Delsarte–Yudin bounds for 106 particles on the sphere S³ with the Riesz repulsion 1/r^(3/2)

N = 106 classical particles lie on the unit sphere in ℝ⁴, and r is the chord between two. The energy E sums 1/r^(3/2) over all 5565 pairs, and E₀ is its minimum.

Bounds are rounded outwards (lower ones down, upper ones up). Gaps come from the printed bounds.

With t = x·y = 1 − r²/2, a pair has f(t) = 1/(2 − 2t)^(3/4). The zonal polynomials of S³ are P₁ = t, P₂ = (4t² − 1)/3, P₃ = 2t³ − t, P₄ = (16t⁴ − 12t² + 1)/5, P₅ = (16t⁵ − 16t³ + 3t)/3, P₆ = (64t⁶ − 80t⁴ + 24t² − 1)/7, … By the addition theorem, each structure factor S_k = 1 + (1/53) Σ_pairs P_k(t) is a sum of squares. For h = Σ c_k P_k,
E = 5618 c₀ − 53 h(1) + Σ_pairs (f − h) + 53 Σ_(k≥1) c_k S_k,
so E₀ ≥ 5618 c₀ − 53 h(1) if h ≤ f and c₁, c₂, … ≥ 0.

Where should h touch f? The uniform moments are ⟨t^j⟩ = 0, 1/4, 0, 1/8, 0, 5/64, 0, 7/128, 0, … If S₁ to S_m vanished, a particle's 105 partners would have Σ t^j = 106⟨t^j⟩ − 1 = −1, 51/2, −1, 49/4, −1, 233/32, −1, 307/64, −1, … up to j = m. Rule m, the Gauss or Radau quadrature for these sums, puts w partners at each root t of a polynomial. As f's derivatives are nonnegative, its Hermite interpolant there is an h ≤ f. Each has c_k ≥ 0, and proves E₀ ≥ 53 Σ w f. The last column is the rule's own 1 + Σ w P_(m+1)(t), which no real configuration can make negative. The table skips some m, and its entries are calculated from the unrounded t and w.
m | polynomial | t (w) | f(t) | lower bound | S_(m+1)
1 | 105t + 1 | −0.010 (105) | 0.5904 | 3285 | −34
2 | (t + 1)(208t − 49) | −1 (20.83), 0.236 (84.17) | 0.3536, 0.7273 | 3634 | −37
3 | 202t² + 6t − 49 | −0.508 (51.93), 0.478 (53.07) | 0.4370, 0.9681 | 3925 | −19
4 | (t + 1)(294t² − 86t − 49) | −1 (7.37), −0.287 (57.94), 0.580 (39.69) | 0.3536, 0.4920, 1.140 | 4046 | −21
5 | 92t³ + 6t² − 44t − 1 | −0.714 (25.64), −0.023 (51.83), 0.671 (27.53) | 0.3970, 0.5847, 1.370 | 4144 | −13
7 | 608t⁴ + 80t³ − 426t² − 30t + 33 | −0.816 (13.87), −0.334 (36.65), 0.263 (37.77), 0.756 (16.71) | 0.3801, 0.4789, 0.7476, 1.713 | 4223.1 | −7.9
8 | (t + 1)(880t⁴ − 192t³ − 528t² + 72t + 33) | −1 (1.78), −0.698 (20.18), −0.202 (36.29), 0.343 (32.5), 0.775 (14.25) | 0.3536, 0.3997, 0.5180, 0.8148, 1.823 | 4237.5 | −6.9
9 | 272t⁵ + 80t⁴ − 240t³ − 48t² + 39t + 3 | −0.877 (7.81), −0.539 (23.86), −0.073 (33.17), 0.407 (27.55), 0.788 (12.6) | 0.3708, 0.4303, 0.5641, 0.8794, 1.904 | 4245.09 | −2.8
10 | (t + 1)(1152t⁵ + 80t⁴ − 960t³ − 48t² + 144t + 3) | −1 (0.88), −0.807 (11), −0.461 (24.3), −0.021 (30.98), 0.427 (25.67), 0.791 (12.16) | 0.3536, 0.3816, 0.4476, 0.5855, 0.9029, 1.926 | 4246.65 | 1.7
At m = 11, 480t⁶ + 672t⁵ − 320t⁴ − 560t³ + 12t² + 84t + 3 has a root outside (−1, 1). Rule 10 has S₁₂ = 11, S₁₃ = −1.9, S₁₄ = −3.7, S₁₅ = 0.82, S₁₆ = 1.5.

For an explicit h of degree 5, round the nodes to −0.7, −0.7, 0, 0, 0.7, 0.7 (doubled where h is tangent). Calculated unrounded and shown to 5 decimals, f's divided differences are
order 0: 0.39938, 0.39938, 0.5946, 0.5946, 1.46685, 1.46685
order 1: 0.1762, 0.27888, 0.44595, 1.24607, 3.66713
order 2: 0.14669, 0.23867, 1.14303, 3.45866
order 3: 0.13139, 0.64597, 3.30805
order 4: 0.36756, 1.90149
order 5: 1.09566
h = 0.39938 + 0.1762(t + 0.7) + 0.14669(t + 0.7)² + 0.13139(t + 0.7)²t + 0.36756(t + 0.7)²t² + 1.09566(t + 0.7)²t²(t − 0.7)
= 0.5946 + 0.44595t + 0.13493t² + 0.10909t³ + 1.13452t⁴ + 1.09566t⁵
= 0.77015 + 0.84289 P₁ + 0.73937 P₂ + 0.60238 P₃ + 0.35454 P₄ + 0.20544 P₅.
Here f − h = (t + 0.7)²t²(t − 0.7)² f⁽⁶⁾(ξ)/720 ≥ 0, h(1) = 3.51477 and E₀ ≥ 4140.

Rule 10 violates S₁₃ ≥ 0. Linear programs go further, with h ≤ f proved in interval arithmetic.
degree | k > 10 held at S_k ≈ 0 | nearest shells t (w) with w ≥ 0.01, uncertified | lower bound | next S_k ≤ −0.002 (k ≤ 30) | seconds
13 | 13 | −0.017 (30.69), 0.428 (25.54), 0.791 (12.14) | 4246.71 | S₁₄ = −5.4 | 0.05
14 | 13, 14 | 0.023 (26.47), 0.436 (24.6), 0.792 (12.03) | 4246.99 | S₁₅ = −4.1 | 0.06
15 | 13, 14, 15 | 0.097 (18.46), 0.445 (23.17), 0.793 (11.91) | 4247.26 | S₁₆ = −3.9 | 0.05
16 | 13, 14, 15, 16 | 0.195 (13.4), 0.459 (20.78), 0.794 (11.78) | 4247.50 | S₁₇ = −2.7 | 0.06
30 | 13, 14, 15, 16, 17, 18, 21, 22, 25, 26, 27, 28 | 0.279 (12.84), 0.476 (17.4), 0.794 (11.67) | 4247.67 | – | 0.1

The best of 1000 numerical descents has, numerically, 55 kinds of site, with t from −1 to 0.840. Its verified energy gives 4247.67 ≤ E₀ ≤ 4249.92. Random positions average 4802.4, so the correlation energy (the amount that the upper bound saves) is 552.5. Relative to the correlation energy, the gap is 175% at degree 1, 111% at 2, 59% at 3, 37% at 4, 19% at 5, 4.9% at 7, 2.2% at 8, 0.87% at 9, 0.59% at 10, 0.58% at 13, 0.53% at 14, 0.48% at 15, 0.44% at 16 and 0.41% at 30.

Of the remaining gap of 2.25, Σ (f − h) supplies 36.3% (all shares are uncertified, and from unrounded values). Here the trial's pairs are assigned to the relaxed optimum's nearest shell in t, for the first 7 of 12:
r | partners, relaxed | partners, trial | share of gap
0.641 | 11.7 | 11.66 | 32.1%
1.023 | 17.4 | 18.26 | 4.0%
1.201 | 12.8 | 12.26 | 0.2%
1.436 | 21.0 | 18.3 | under 0.1%
1.517 | 6.15 | 8.98 | under 0.1%
1.643 | 10.3 | 10.04 | under 0.1%
1.755 | 13.1 | 12.21 | under 0.1%
The S_k supply 63.7%, with 22.4% from those that the next table leaves out. Forbidding P_k at degree 30 adds the last column to the relative gap. A 0 means zero within the solvers' tolerance.
k | c_k | relaxed S_k | trial S_k | share of gap | loss
1 | 0.941 | 0 | 2.5×10⁻⁶ | under 0.1% | 337%
2 | 0.945 | 0 | 0.00031 | 0.7% | 152%
8 | 0.123 | 0 | 0.040 | 11.7% | 4.0%
9 | 0.0517 | 0 | 0.15 | 18.5% | 1.4%
10 | 0.0137 | 0 | 0.23 | 7.5% | 0.070%
11 | 0 | 4.3 | 3.9 | 0% | 0
12 | 0 | 4.7 | 4.1 | 0% | 0
13 | 0.00442 | 0 | 0.27 | 2.9% | 0.073%

No slack term can exceed the gap, so a ground state has every r ≥ 0.28 (by interval bounds on the last f − h; the trial's least is 0.566) and S₁ ≤ 2.25/(53c₁) ≤ 0.046, or |Σx| ≤ 2.3.